A wire network of six cells at flux 3/10 per square

1 · · · ·
1 2 3 3 4
1 1 5 6 6
1 · · · ·

Equal digits mark the unit squares of one cell, and thin wires follow the cells' outlines. With f = 3/10 flux quanta per square, bound the lowest eigenvalue λ of (−i d/ds − a)², where a is the vector potential along a wire and junctions are Kirchhoff. In a superconductor, λ sets the Little–Parks shift of Tc.

Bounds are rounded outwards (lower ones down, upper ones up). Percentages come from the printed bounds.

From the picture's lower left corner, the junctions are at A(1, 3), B(2, 3), C(4, 3), D(2, 2), E(3, 2), F(4, 2), G(5, 2), H(2, 1), I(3, 1). A ring of length P whose flux is δ from an integer costs at least (2πδ/P)². Share out each wire's kinetic energy among rings:

cells enclosed | wires | P | flux | level | share | share×level ≥
1 | AD AH DH | 12 | 3/2 | π²/144 | 3/4 | 0.0514
2 | AB AD BD | 4 | 3/10 | 9π²/400 | 1/4 | 0.0555
3 | BC BD CF DE EF | 6 | 3/5 | 4π²/225 | 1/4 | 0.0438
4 | CF CG FG | 4 | 3/10 | 9π²/400 | 1/4 | 0.0555
5 | DE DH EI HI | 4 | 3/10 | 9π²/400 | 1/4 | 0.0555
6 | EF EI FG GI | 6 | 3/5 | 4π²/225 | 1/4 | 0.0438
3, 4, 6 | BC BD CG DE EI GI | 10 | 3/2 | π²/100 | 1/4 | 0.0246
1, 2, 3, 4, 5, 6 | AB AH BC CG GI HI | 18 | 18/5 | 4π²/2025 | 1/4 | 0.0048

No wire's shares may exceed 1 in all, and each wire collects share×level from every ring through it. The phase θ is for later.

wire | cells beside it | ℓ | θ = 2πf∫x dy | share used | cost per probability
AB | 2 | 1 | 0 | 1/2 | 0.0555 + 0.0048 = 0.0603
AD | 1, 2 | 2 | −3π/5 | 1 | 0.0514 + 0.0555 = 0.1069
AH | 1 | 9 | 6π/5 | 1 | 0.0514 + 0.0048 = 0.0562
BC | 3 | 2 | 0 | 3/4 | 0.0438 + 0.0246 + 0.0048 = 0.0732
BD | 2, 3 | 1 | −6π/5 | 3/4 | 0.0555 + 0.0438 + 0.0246 = 0.1239
CF | 3, 4 | 1 | −12π/5 | 1/2 | 0.0438 + 0.0555 = 0.0993
CG | 4 | 2 | −3π | 3/4 | 0.0555 + 0.0246 + 0.0048 = 0.0849
DE | 3, 5 | 1 | 0 | 3/4 | 0.0438 + 0.0555 + 0.0246 = 0.1239
DH | 1, 5 | 1 | −6π/5 | 1 | 0.0514 + 0.0555 = 0.1069
EF | 3, 6 | 1 | 0 | 1/2 | 0.0438 + 0.0438 = 0.0876
EI | 5, 6 | 1 | −9π/5 | 3/4 | 0.0555 + 0.0438 + 0.0246 = 0.1239
FG | 4, 6 | 1 | 0 | 1/2 | 0.0555 + 0.0438 = 0.0993
GI | 6 | 3 | −3π | 3/4 | 0.0438 + 0.0246 + 0.0048 = 0.0732
HI | 5 | 1 | 0 | 1/2 | 0.0555 + 0.0048 = 0.0603

The cheapest wire bounds the whole, so λ ≥ 0.0562, set by AH. From above, London's trial state has constant modulus. If its phase winds (2, 0, 1, 0, 0, 1) times around the cells, its loop currents 2πj obey Kirchhoff's equations, with lengths as resistances and winding − flux as the source:

12j₁ − 2j₂ − j₅ = 2 − 3/2
−2j₁ + 4j₂ − j₃ = −3/10
−j₂ + 6j₃ − j₄ − j₅ − j₆ = 1 − 3/5
−j₃ + 4j₄ − j₆ = −3/10
−j₁ − j₃ + 4j₅ − j₆ = −3/10
−j₃ − j₄ − j₅ + 6j₆ = 1 − 3/5

Thus j ≈ (0.0309, −0.0457, 0.0555, −0.0456, −0.0379, 0.0620), and Σj×(right side) ≈ 0.1012. Times 4π², over the total length 27, this gives λ ≤ 0.1480. The windings (1, 0, 1, 0, 0, 1) give the next-lowest value, 0.1956.

Solving on each wire gives an exact count. The levels below k² number Σ⌊kℓ/π⌋ plus the negative pivots of the Hermitian matrix with diagonal Σ cot kℓ and off-diagonals −Σexp(iθ)/sin kℓ.

Here every kℓ is below π, so only the pivots count.

k | pivots, A to I | count
0.2835 | 3.51, 4.79, 5.85, 8.02, 8.70, 6.66, 3.45, 2.51, 0.022 | 0
0.2836 | 3.50, 4.79, 5.85, 8.02, 8.70, 6.66, 3.45, 2.50, −0.012 | 1

The count gives 0.080372 ≤ λ ≤ 0.080429. The rings reach 70% of that upper bound, and London's exceeds it by 84%.

The three methods at this and other fields:

flux f | rings' bound, best shares | λ | London's bound | windings
1/20 | 0.0186 | 0.0296 to 0.0297 | 0.0302 | (0, 0, 0, 0, 0, 0)
1/10 | 0.0457 | 0.0709 to 0.0710 | 0.0806 | (1, 0, 0, 0, 0, 0)
1/5 | 0.0275 | 0.0624 to 0.0625 | 0.143 | (1, 0, 1, 0, 0, 0)
3/10 | 0.0569 | 0.080372 to 0.080429 | 0.148 | (2, 0, 1, 0, 0, 1)
2/5 | 0.0399 | 0.0803 to 0.0804 | 0.193 | (2, 0, 1, 0, 0, 1)
1/2 | 0.0667 | 0.0830 to 0.0831 | 0.281 | (2, 1, 1, 0, 1, 1)